Enclosing the natural occupation numbers of H₃CAl

H₃CAl has C–Al in that order along the threefold axis z, and one H in the yz plane. It has C–H = 1.11 Å, C–Al = 2.00 Å and ∠HCAl = 112°. Ĥ is the Coulomb Hamiltonian of 10 electrons (12 more are frozen) in 8 orbitals: 5a₁² 2e⁴ 6a₁² 7a₁² of Hartree–Fock (RHF) in cc-pVDZ, and the lowest 3 of the 6 virtual combinations closest to the STO-3G space. Its rounded integrals define a finite-basis problem, not the continuum one. Energies are in mEh, with totals counted from E(RHF) = −281.503 Eh. The Fock levels are 5a₁ −908 (54% on C), 2e −527 (51% on C), 6a₁ −471, 7a₁ −277 (77% on Al), 3e 196 (98% on Al) and 8a₁ 492 (69% on Al). Percentages are uncertified weights of orbitals on sets of like atoms and, below, of vectors in excitations i → a of the RHF determinant (only the largest are listed).

ψ is the lowest of 616 ¹A′ states (in Cs), and n₁ ≥ … ≥ n₈ are the eigenvalues of its spin-summed one-electron density matrix. Given sharp floors L under its energy and β under the next level, bound them from the energies E and occupations of trial states φ: configuration interaction truncated by excitation rank. Bounds are rounded outwards. Widths are taken from the printed bounds; other table entries, intermediate steps and diagnostics use unrounded values.

As an exception, sums of occupations come from their rounded bounds. The margin (±) from Weyl's inequality is rounded up.

The second ¹A′ level (90% 7a₁ → 3e), rounded down, is β = 197. A verified Cholesky factorization of Ĥ − β plus a rank-one term proves that only ψ lies below it (this step needs the whole matrix, and is not timed below). A converged Temple bound gives L ≈ −27.6293. By Eckart, the angle between φ and ψ has sin²θ ≤ (E − L)/(β − L). Half of any orbital's occupation is a probability, sin²α, and no measurement separates two states by more than their angle, so α moves by at most θ. By min–max this holds for each n_k.

CISD lies 0.45592 above L, so θ ≤ arcsin √(0.45592/224.629) ≈ 0.04507. Its n₆ = 0.0261 has α = 0.1144, so ψ's lies between 2 sin²(0.1144 − θ) and 2 sin²(0.1144 + θ), in [0.009, 0.051]. Its n₅ = 1.9477 has α = 1.4083, so ψ's lies between 2 sin²(1.4083 − θ) and 2 sin²(1.4083 + θ), in [1.915, 1.973]. Weyl's inequality with the trace distance gives only n₆ = 0.0261 ± 0.0902, which does not even prove it positive. The last column divides by the uncertified true n₆ = 0.0270.
φ | dimension | ms to find φ | E − L | θ ≤ | true θ (uncertified) | n₅ of φ | of ψ | n₆ of φ | of ψ | width/n₆
RHF | 1 | <0.1 | 27.6 | 0.359 | 0.19 | 2 | [1.753, 2] | 0 | [0, 0.247] | 9.1
CISD | 76 | 2 | 0.456 | 0.0451 | 0.016 | 1.9477 | [1.915, 1.973] | 0.0261 | [0.009, 0.051] | 1.6
CISDT | 242 | 8 | 0.367 | 0.0405 | 0.014 | 1.9477 | [1.918, 1.971] | 0.0261 | [0.010, 0.048] | 1.4
CISDTQ | 471 | 32 | 0.00123 | 0.00235 | 0.00069 | 1.9459 | [1.9443, 1.9475] | 0.0270 | [0.0259, 0.0282] | 0.085

With CISDTQ's θ ≤ 0.00235:
occupation | φ's natural orbital | in φ | α | in ψ
n₁ | 90% 5a₁ | 1.9999 | 1.5638 | [1.99982, 1.99996]
n₂, n₃ | 100% 2e | 1.9994 | 1.5536 | [1.99923, 1.99956]
n₄ | 60% 6a₁ | 1.9865 | 1.4886 | [1.9857, 1.9873]
n₅ | 68% 7a₁ | 1.9459 | 1.4056 | [1.9443, 1.9475]
n₆, n₇ | 100% 3e | 0.0270 | 0.1165 | [0.0259, 0.0282]
n₈ | 100% 8a₁ | 0.0148 | 0.0861 | [0.0139, 0.0157]

The weak occupations, from n₆ on, add up to [0.0657, 0.0721], while 10 less the others gives [0.0661, 0.0718]. Between 0.02 and 1.98, a common rule for choosing active orbitals, lie n₅ to n₇, and provably no others. Lowering L by 0.1 would widen n₆ to [0.018, 0.038], by 1 to [0.004, 0.067] and by 10 to [0, 0.204].

Varying C–Al, with new orbitals, CISDTQ gives:
C–Al | E − L | β − L | θ ≤ | n₅ of φ | of ψ | n₆ of φ | of ψ
2.00 Å | 0.00123 | 225 | 0.00235 | 1.9459 (7a₁) | [1.9443, 1.9475] | 0.0270 (3e) | [0.0259, 0.0282]
2.30 Å | 0.00138 | 209 | 0.00257 | 1.9395 (7a₁) | [1.9376, 1.9413] | 0.0295 (3e) | [0.0282, 0.0308]
2.70 Å | 0.00104 | 180 | 0.00241 | 1.9323 (6a₁) | [1.9305, 1.9341] | 0.0441 (8a₁) | [0.0426, 0.0455]
3.20 Å | 0.000433 | 145 | 0.00173 | 1.9232 (7a₁) | [1.9218, 1.9246] | 0.0697 (8a₁) | [0.0684, 0.0710]